Delsarte–Yudin and Cohn–Woo three-point bounds for 38 particles on the sphere S⁵ with the image-screened repulsion 1/r − 1/√(r² + 0.36)

N = 38 classical particles lie on the unit sphere in ℝ⁶, and r is the chord between two. The energy E sums 1/r − 1/√(r² + 0.36) over all 703 pairs, and E₀ is its minimum.

Bounds are rounded outwards (lower ones down, upper ones up). The percentages that pairs and triples leave or close come from the printed bounds, and shares of the slack are rounded so that they add up.

Write 1/r − 1/√(r² + 0.36) as f(t), with t = x·y = 1 − r²/2. The zonal polynomials of S⁵ are P₁ = t, P₂ = (6t² − 1)/5, P₃ = (8t³ − 3t)/5, P₄ = (80t⁴ − 48t² + 3)/35, P₅ = (24t⁵ − 20t³ + 3t)/7, … By the addition theorem, each structure factor S_k = 1 + (1/19) Σ_pairs P_k(t) is a sum of squares. For h = Σ c_k P_k,
E = 722 c₀ − 19 h(1) + Σ_pairs (f − h) + 19 Σ_(k≥1) c_k S_k,
so E₀ ≥ 722 c₀ − 19 h(1) if h ≤ f and c₁, c₂, … ≥ 0.

Where should h touch f? The uniform moments are ⟨t^j⟩ = 0, 1/6, 0, 1/16, 0, … If S₁ to S_m vanished, a particle's 37 partners would have Σ t^j = 38⟨t^j⟩ − 1 = −1, 16/3, −1, 11/8, −1, … up to j = m. Rule m, the Gauss or Radau quadrature for these sums, puts w partners at each root t of a polynomial. As f's derivatives are nonnegative, its Hermite interpolant there is an h ≤ f. Each has c_k ≥ 0, and proves E₀ ≥ 19 Σ w f. The last column is the rule's own 1 + Σ w P_(m+1)(t), which no real configuration can make negative. All entries are calculated from the unrounded t and w.
m | polynomial | t (w) | f(t) | lower bound | S_(m+1)
1 | 37t + 1 | −1/37 (37) | 0.05413 | 38.05 | −6.4
2 | (t + 1)(108t − 13) | −1 (4.87), 0.120 (32.13) | 0.02109, 0.06701 | 42.86 | −6.1
3 | 93t² + 15t − 13 | −0.463 (15.91), 0.302 (21.09) | 0.03295, 0.09170 | 46.708 | −1.1
4 | (t + 1)(104t² + 4t − 13) | −1 (0.8), −0.373 (17.4), 0.335 (18.8) | 0.02109, 0.03604, 0.09785 | 47.187 | 0.52
At m = 5, 88t³ + 120t² − 3t − 15 has a root outside (−1, 1). Rule 4 has S₆ = 3.7, S₇ = −0.079, S₈ = 0.69, S₉ = 0.34, S₁₀ = 2.1. Imposing S_k ≥ 0 up to k = 18 gives 47.190.

For an explicit h of degree 4, round the nodes to −1, −0.4, −0.4, 0.3, 0.3 (doubled where h is tangent). Calculated unrounded and shown to 6 decimals, f's divided differences are
order 0: 0.021087, 0.03507, 0.03507, 0.091376, 0.091376
order 1: 0.023306, 0.035413, 0.080436, 0.175398
order 2: 0.020179, 0.064319, 0.13566
order 3: 0.033953, 0.101916
order 4: 0.052279
h = 0.021087 + 0.023306(t + 1) + 0.020179(t + 1)(t + 0.4) + 0.033953(t + 1)(t + 0.4)² + 0.052279(t + 1)(t + 0.4)²(t − 0.3)
= 0.055388 + 0.07746t + 0.103253t² + 0.112372t³ + 0.052279t⁴
= 0.075864 + 0.1196 P₁ + 0.112183 P₂ + 0.070233 P₃ + 0.022872 P₄.
Here f − h = (t + 1)(t + 0.4)²(t − 0.3)² f⁽⁵⁾(ξ)/120 ≥ 0, h(1) = 0.400752 and E₀ ≥ 47.15.

Could real particles follow rule 4? Call its shells A, B, C. The polynomials ℓ_a = Σ ℓ_ak P_k that are 1 on shell a and 0 on the others are 0.0498 + 0.046 P₁ + 0.9962 P₂, 0.379 − 1.4988 P₁ − 1.8777 P₂, 0.5712 + 1.4528 P₁ + 0.8816 P₂. Sums of their products would be uniform averages, so a pair in shell c, at t, would carry 38 Σ ℓ_ak ℓ_bk P_k(t)/n_k − ℓ_a(1)δ_bc − ℓ_b(1)δ_ac triangles with the other sides a and b, where n_k = 1, 6, 20 counts harmonics. The table uses the unrounded t and ℓ, and takes each triangle on one of its sides.
ab on c | Gram determinant | count
AA on A | −4 | −0.218
AB on A | −1.886 | 0.597
AC on A | −0.442 | −0.579
BB on A | −0.557 | −2.071
BC on A | −0.001 | 18.871
CC on A | −0.448 | 0.509
BB on B | 0.478 | 5.922
BC on B | 0.702 | 10.572
CC on B | 0.553 | 7.361
CC on C | 0.739 | 10.968
The count is negative for AA on A, AC on A and BB on A. The count is positive, although a negative determinant forbids the triangle, for AB on A, BC on A and CC on A.

For three distinct particles x, y, z let u = x·y, v = x·z, p = y·z − uv and q = (1 − u²)(1 − v²). The zonal polynomials of the azimuths about x become Q₀ = 1, Q₁ = p, Q₂ = (5p² − q)/4, Q₃ = (7p³ − 3pq)/4, Q₄ = (21p⁴ − 14p²q + q²)/8, Q₅ = (33p⁵ − 30p³q + 5pq²)/8, … Averaged over triples, M_k[i, j] = 36⟨u^i v^j Q_k⟩ + ⟨u^(i+j) (1 − u²)^k⟩ is positive semidefinite, by the same addition theorem, and the Gram determinant requires q ≥ p². A semidefinite program adds this up to total degree D, and interval arithmetic verifies its bound.
D | moments | nearest shells t (w) with w > 0.06, uncertified | lower bound | seconds
8 | 40 | −1 (0.4), −0.92 (0.6), −0.37 (17.3), 0.33 (18.6), 0.49 (0.1) | 47.213 | 0.4
10 | 66 | −1 (0.6), −0.85 (0.4), −0.38 (14.6), −0.26 (2.8), 0.34 (18.5) | 47.241 | 1.6
12 | 101 | …, −0.68 (0.7), −0.46 (3.1), −0.33 (14), 0.15 (0.6), 0.34 (17.9) | 47.254 | 5.7
14 | 146 | …, −0.63 (1.1), −0.36 (16.1), −0.14 (0.5), 0.17 (1), 0.35 (17.5) | 47.264 | 17
16 | 203 | …, −0.39 (7.9), −0.31 (8.1), 0.05 (1), 0.34 (17.2), 0.41 (0.6) | 47.2777 | 33

The best of 1000 numerical descents has, numerically, 4 kinds of site (20 + 6 + 6 + 6), with t from −0.985 to 0.386. Its verified energy gives 47.2777 ≤ E₀ ≤ 47.3756. Random positions average 61.41, so the correlation energy (the amount that the upper bound saves) is 14.03. Pairs alone leave 1.3% of the correlation energy. Triples close 12.4% of that at D = 8, 27.5% at D = 10, 34.5% at D = 12, 39.9% at D = 14 and 47.3% at D = 16, leaving 0.70%.

At D = 12 the gain over pairs (uncertified) falls to 30% without M₁, 52% without M₂ and 25% without M₃. It stays above 95% without any one of q ≥ p², M₀, M₄ and M₅. These tests don't cover the other constraints. At D = 16, S₁ to S₈ are 0, 0.00095, 0, 0.063, 0.62, 3.3, 0.23, 0.74 in the relaxed optimum (where 0 means under 10⁻⁴) and 3.6×10⁻⁵, 0.0012, 0.0028, 0.13, 0.69, 3.0, 0.45, 0.68 in the trial. On the trial, the certificate's slack comes from penalized triangles (43%), M₃ (24%), M₇ (9%), M₂ (7%), M₁ (7%) and smaller terms (10%). No pair's slack can exceed the gap, so interval bounds on it show that a ground state has every r ≥ 0.38.